Smearing bounds for a quantum plasma of four species

Point charges Z fill space on a rigid background of charge density −3/(4πr_s³), with Coulomb forces, in Hartree units. We bound the ground-state energy per particle, ε, at r_s = 0.02, 0.15, 2 and 10.

Species | Fixed share | Z | Mass | Statistics
A | 0.1 | 1 | 1 | Fermi, four flavours
B | 0.2 | 2 | 2 | Fermi, one flavour
C | 0.1 | 3 | 3 | Fermi, one flavour
D | 0.6 | 5 | 5 | Fermi, four flavours

Bounds are rounded outwards (lower ones down, upper ones up) unless marked ≈ or "about", and each species' trial energy is rounded up. Gaps come from the printed numbers.

Following Lieb and Narnhofer, smear each charge over a radius R, with a share Q(y) of it within yR. By Newton's theorem that lowers the repulsion, and with the self-energies Z²α/R added the electrostatic energy is positive. Here α = (1 + ∫₀¹Q²/y² dy)/2. The background costs ZβR²/(2r_s³) more, with β = ∫₀¹y² dQ. The best R = r_s∛(Zα/β) bounds the potential energy by −cZ^(5/3)/r_s, where c = (3/2)∛(α²β).

(a) The density ∝ (1 + 5y²)(1 − y³)/y has Q = (70/117)y² + (175/117)y⁴ − (28/117)y⁵ − (100/117)y⁷, so Q²/y² = (4900/13689)y² + (24500/13689)y⁴ − (3920/13689)y⁵ + (30625/13689)y⁶ − (23800/13689)y⁷ + (784/13689)y⁸ − (35000/13689)y⁹ + (5600/13689)y¹⁰ + (10000/13689)y¹². Then 2α = 1 + 4900/41067 + 4900/13689 − 1960/41067 + 4375/13689 − 2975/13689 + 784/123201 − 3500/13689 + 5600/150579 + 10000/177957 = 24239915/17617743, and β = 35/117 + 350/351 − 20/117 − 700/1053 = 485/1053. So ∛(α/β) = 1.143 and c ≤ 0.9028.

(b) The density ∝ (1 + 3y³)(1 − y⁴)/y has Q = (5/6)y² + y⁵ − (5/18)y⁶ − (5/9)y⁹, so Q²/y² = (25/36)y² + (5/3)y⁵ − (25/54)y⁶ + y⁸ − (40/27)y⁹ + (25/324)y¹⁰ − (10/9)y¹² + (25/81)y¹³ + (25/81)y¹⁶. Then 2α = 1 + 25/108 + 5/18 − 25/378 + 1/9 − 4/27 + 25/3564 − 10/117 + 25/1134 + 25/1377 = 628462/459459, and β = 5/12 + 5/7 − 5/24 − 5/11 = 865/1848. So ∛(α/β) = 1.135 and c ≤ 0.9041.

(c) The density ∝ (1 + y²)(1 − y) has Q = (20/7)y³ − (15/7)y⁴ + (12/7)y⁵ − (10/7)y⁶, so Q²/y² = (400/49)y⁴ − (600/49)y⁵ + (705/49)y⁶ − (760/49)y⁷ + (444/49)y⁸ − (240/49)y⁹ + (100/49)y¹⁰. Then 2α = 1 + 80/49 − 100/49 + 705/343 − 95/49 + 148/147 − 24/49 + 100/539 = 15971/11319, and β = 12/7 − 10/7 + 60/49 − 15/14 = 43/98. So ∛(α/β) = 1.172 and c ≤ 0.9034.

The uniform ball has α = β = 3/5 and c = 9/10, the best of these. Here ⟨Z^(5/3)⟩ = 0.1 + 0.2 × 3.1748 + 0.1 × 6.2403 + 0.6 × 14.620 = 10.131, which one radius for all would raise to ∛(⟨Z²⟩²⟨Z⟩) = ∛(16.8² × 3.8) = 10.236. Ideal Fermi seas bound the kinetic energy by (0.1 × 0.061584 + 0.2 × 0.12317 + 0.1 × 0.051727 + 0.6 × 0.040669)/r_s² ≈ 0.060367/r_s². From above, fermions take the best of a Fermi sea, a polarized one and a polarized determinant of Gaussians on a bcc lattice. The species are either mixed but independent, or apart in neutral domains, and the table has each one's energy per particle.

r_s | 0.02 | 0.15 | 2 | 10
ε ≥, uniform balls of one radius | −309.8 | −58.74 | −4.592 | −0.9207
ε ≥, (a) | −306.4 | −58.30 | −4.559 | −0.9141
ε ≥, (b) | −307.1 | −58.38 | −4.565 | −0.9154
ε ≥, (c) | −306.7 | −58.34 | −4.562 | −0.9147
ε ≥, uniform balls with R ∝ ∛Z | −305.0 | −58.11 | −4.544 | −0.9112
A mixed | 148.6 (sea) | 2.02 (sea) | −0.047 (polarized) | −0.0189 (crystal)
B mixed | 264.7 (sea) | −0.29 (sea) | −0.499 (crystal) | −0.1188 (crystal)
C mixed | 52.1 (sea) | −8.76 (crystal) | −1.050 (crystal) | −0.2264 (crystal)
D mixed | −144.0 (sea) | −57.75 (crystal) | −5.581 (crystal) | −1.1683 (crystal)
ε ≤, mixed | −13.3 | −35.38 | −3.558 | −0.7492
A apart | 1722.1 (sea) | 28.52 (sea) | −0.007 (sea) | −0.0425 (crystal)
B apart | 1289.6 (sea) | 12.34 (sea) | −0.892 (crystal) | −0.2369 (crystal)
C apart | 522.6 (sea) | −11.52 (sea) | −2.263 (crystal) | −0.5116 (crystal)
D apart | −146.7 (sea) | −61.53 (crystal) | −6.017 (crystal) | −1.2623 (crystal)
ε ≤, apart | 394.4 | −32.75 | −4.015 | −0.8601
best gap/(0.9⟨Z^(5/3)⟩/r_s) | 64% | 37% | 12% | 5.6%

With each species in its own neutral domain, the kinetic bound becomes about 0.23678/r_s², so ε ≥ 136.0 at r_s = 0.02. That exceeds the upper bound, so there they don't separate in that way.